Free energy of a three-state model with exclusions on the square lattice

Each site of the infinite square lattice is in one of the states a, b, c. Nearest neighbours may not form the pairs ac or bb, in either order. The states have activities (1, 3, 3). Bound κ = lim Z^(1/N), where Z sums these weights on a rectangle of N sites with free boundaries. The free energy per site is −kT ln κ.

Bounds are rounded outwards (lower ones down, upper ones up), and the gaps between them come from the printed numbers.

Let λₙ and μₙ be the growth factors of Z per row on an open strip and on a cylinder, with rows of n sites. Building Z column by column instead uses a matrix S that is symmetric, because the weights are mirror symmetric. Rayleigh's principle for S, with half of a strip as trial vector, gives κ^(n−m) ≥ λₙ/λₘ for odd m < n, and tr Sⁿ gives κⁿ ≤ μₙ for even n (Calkin–Wilf).

Each growth factor is the top eigenvalue of a transfer matrix T. Rows equivalent under spatial symmetry form one class. Entry (i, j) sums the weights of all rows of class j that can follow one of class i. Rows that are forbidden, or that nothing can follow, are left out.

Strip of 1, on a, b, c: T = [1 3 0; 1 0 3; 0 3 3] has the characteristic factor x³ − 4x² − 9x + 18, so λ₁ ≈ 5.0746.
Strip of 2, on aa, ab, bc, cc: T = [1 6 0 0; 1 3 9 0; 0 3 9 9; 0 0 18 9] has the characteristic factor x³ − 22x² − 39x + 648, so λ₂ ≈ 22.452. Closing it changes nothing, so μ₂ = λ₂.
Strip of 3, on aaa, aab, aba, abc, bab, bcb, bcc, cbc, ccc: T = [1 6 3 0 9 0 0 0 0; 1 3 3 9 0 0 0 0 0; 1 6 0 0 9 27 0 0 0; 0 3 0 0 9 27 27 0 0; 1 0 3 18 0 0 0 27 0; 0 0 3 18 0 0 0 27 27; 0 0 0 9 0 0 27 27 27; 0 0 0 0 9 27 54 0 27; 0 0 0 0 0 27 54 27 27] maps (6, 7, 32, 66, 52, 101, 129, 149, 184) to (612, 717, 3243, 6699, 5313, 10275, 13068, 15129, 18684), so 13068/129 ≤ λ₃ ≤ 717/7. Numerically, λ₃ ≈ 101.49.
Cylinder of 3, on aaa, aab, bcc, ccc: T = [1 9 0 0; 1 6 0 0; 0 0 54 27; 0 0 81 27] has the characteristic factor x² − 81x − 729, so μ₃ = (81 + 27√13)/2 ≈ 89.175.
Strip of 4, on aaaa, aaab, aaba, aabc, abab, abcb, abcc, baab, babc, bcbc, bccb, bccc, cbcc, cccc: T = [1 6 6 0 18 0 0 9 0 0 0 0 0 0; 1 3 6 9 9 0 0 0 27 0 0 0 0 0; 1 6 3 0 9 27 0 9 0 0 0 0 0 0; 0 3 0 0 9 27 27 9 0 0 0 0 0 0; 1 3 3 9 9 27 0 0 27 81 0 0 0 0; 0 0 3 9 9 27 0 0 27 81 0 81 0 0; 0 0 0 9 0 0 0 0 27 81 81 81 0 0; 1 0 6 18 0 0 0 0 0 0 0 0 0 0; 0 3 0 0 9 27 27 0 27 81 0 0 81 0; 0 0 0 0 9 27 27 0 27 81 0 81 81 81; 0 0 0 0 0 0 54 0 0 0 0 0 162 81; 0 0 0 0 0 27 27 0 0 81 0 81 162 81; 0 0 0 0 0 0 0 0 27 81 81 162 81 81; 0 0 0 0 0 0 0 0 0 162 81 162 162 81], so λ₄ ≈ 459.70.
Cylinder of 4, on aaaa, aaab, abab, abcb, bcbc, bccc, cccc: T = [1 12 18 0 0 0 0; 1 9 9 27 0 0 0; 1 6 9 54 81 0 0; 0 3 9 54 81 81 0; 0 0 9 54 81 162 81; 0 0 0 27 81 243 81; 0 0 0 0 162 324 81] maps (1, 3, 21, 39, 81, 96, 127) to (415, 1270, 8875, 16641, 34695, 41229, 54513), so 415 ≤ μ₄ ≤ 41229/96. Numerically, μ₄ ≈ 429.10.

Each eigenvalue lies between a Rayleigh quotient and the largest ratio (Tv)ᵢ/vᵢ of a positive vector (Collatz–Wielandt), and what follows uses those enclosures unrounded, or the exact values. The table takes the best m, and gives the least gap so far in ln κ over the estimated entropy, Δ ≈ 0.42 per site.
n | m | κ ≥ | κ ≤ | gap/Δ | time
2 | 1 | 4.4243 | 4.7384 | 16% | <0.01 s
3 | 1 | 4.4720 | – | 14% | <0.01 s
4 | 3 | 4.5296 | 4.5514 | 1.1% | <0.01 s
5 | 3 | 4.5303 | – | 1.1% | <0.01 s
6 | 5 | 4.5313 | 4.5347 | 0.18% | <0.01 s
7 | 5 | 4.5313 | – | 0.18% | <0.01 s
8 | 7 | 4.53143 | 4.53207 | 0.034% | 0.05 s
9 | 7 | 4.53143 | – | 0.034% | 0.05 s
10 | 9 | 4.53143 | 4.53158 | 0.0079% | 0.8 s
11 | 9 | 4.53143 | – | 0.0079% | 0.9 s
12 | 11 | 4.531433 | 4.531467 | 0.0018% | 12 s

Parity matters here: μ₃^(1/3) = 4.468 is below κ. The trial vector may also weight the states a, b, c along each side of the strip: (2, 3, 4) lifts √(λ₃/λ₁) from 4.4720 to 4.5298, and (2, 3, 4) lifts √(λ₅/λ₃) from 4.530376 to 4.531400.

Altogether 1.5110382 ≤ ln κ ≤ 1.5110458. With all weights raised to the powers 1 ∓ 0.01, μ₁₂ gives κ ≤ 4.482234 and κ ≤ 4.581245. As ln κ is convex in that power, chords to κ ≥ 4.531433 bound its slope, the mean log weight per site: 1.0916 ≤ ⟨ln w⟩ ≤ 1.0933. So the entropy has 0.4177 ≤ ln κ − ⟨ln w⟩ ≤ 0.4195.